Inner projections for a two-electron quantum dot, with screened Coulomb repulsion

Two electrons in ℝ² have H = ½(p₁² + p₂² + r₁² + r₂²) + V in oscillator units, with V = 30/(4r + r³) at distance r. E is the second level with relative angular momentum 1 (a triplet) and an unexcited centre of mass.

Bounds are rounded outwards (lower ones down, upper ones up). Gaps come from the printed numbers.

Write the state as f(r) times the free r exp(−r²/4). On f, H = 3 + K + V, and means ⟨…⟩ have the weight r³ exp(−r²/2). Here Krᵏ = k rᵏ − k(k + 2) rᵏ⁻², so Kr = −3/r + r and Kr² = −8 + 2r². Its levels are 0, 2, 4, 6, … ⟨Krᵏ⟩ = 0 and ⟨r⟩ = μ = (3/2)√(π/2) ≈ 1.879971 give ⟨r⁻¹⟩ = (1/3)μ, ⟨r²⟩ = 4, ⟨r³⟩ = 5μ, ⟨r⁴⟩ = 24, ⟨r⁵⟩ = 35μ, ⟨r⁶⟩ = 192 and ⟨r⁷⟩ = 315μ.

Schwarz's inequality gives V ≥ |g⟩⟨g|/⟨g²/V⟩ for any g. Choosing g = (K − ε)f makes this weaker repulsion solvable: it lifts as many of K's levels above ε as the quadratic form G = ⟨fg⟩ + ⟨g²/V⟩ has negative directions. Try f = 1 − (1/4)r², with Kf = 2 − (1/2)r² and 1/V = (4r + r³)/30:
⟨f²⟩ = ⟨1 − (1/2)r² + (1/16)r⁴⟩ = 1 − 2 + 3/2 = 1/2
⟨(4r + r³)f²⟩ = ⟨4r − r³ − (1/4)r⁵ + (1/16)r⁷⟩ = 4μ − 5μ − (35/4)μ + (315/16)μ = (159/16)μ.
So G ≈ 0.62274(ε − 2)² − 0.50000(ε − 2), negative from 2.000 to 2.803. Hence E − 3 ≥ 2.802.

At ε = 3.62, one of two levels must be lifted:
f = 1 + 0.72r − 0.46r²
g = −2.16/r + 0.06 − 1.8864r + 0.7452r²
⟨fg⟩ ≈ ⟨−2.16/r − 1.4952 − 0.8496r − 0.640608r² + 1.404288r³ − 0.342792r⁴⟩ ≈ −2.03534
⟨g²/V⟩ ≈ ⟨0.62208/r − 0.03456 + 1.242566r − 0.4680576r² + 0.7581521r³ − 0.4897198r⁴ + 0.1956407r⁵ − 0.09371635r⁶ + 0.01851077r⁷⟩ ≈ 2.03361.
G ≈ −0.00173 < 0, so E − 3 ≥ 3.62. Bazley's projection on 2, 3, 4, 8 and 16 of K's eigenfunctions gives 3.597, 3.7848, 3.78597, 3.78598 and 3.78610.

Building f from the first n of 1, r, r², …, with Rayleigh–Ritz in the same, encloses E − 3. Gaps are relative to V's shift of this level, about 1.79.
n | lower | upper | gap | time
3 | 3.62 | 4.17 | 31% | 10 ms
4 | 3.755 | 3.798 | 2.4% | 20 ms
6 | 3.786270 | 3.786300 | 0.0017% | 20 ms
8 | 3.7862962 | 3.7862978 | 8.9×10⁻⁵% | 30 ms
12 | 3.7862975231 | 3.7862975245 | 7.8×10⁻⁸% | 70 ms
So 6.7862975231 ≤ E ≤ 6.7862975245.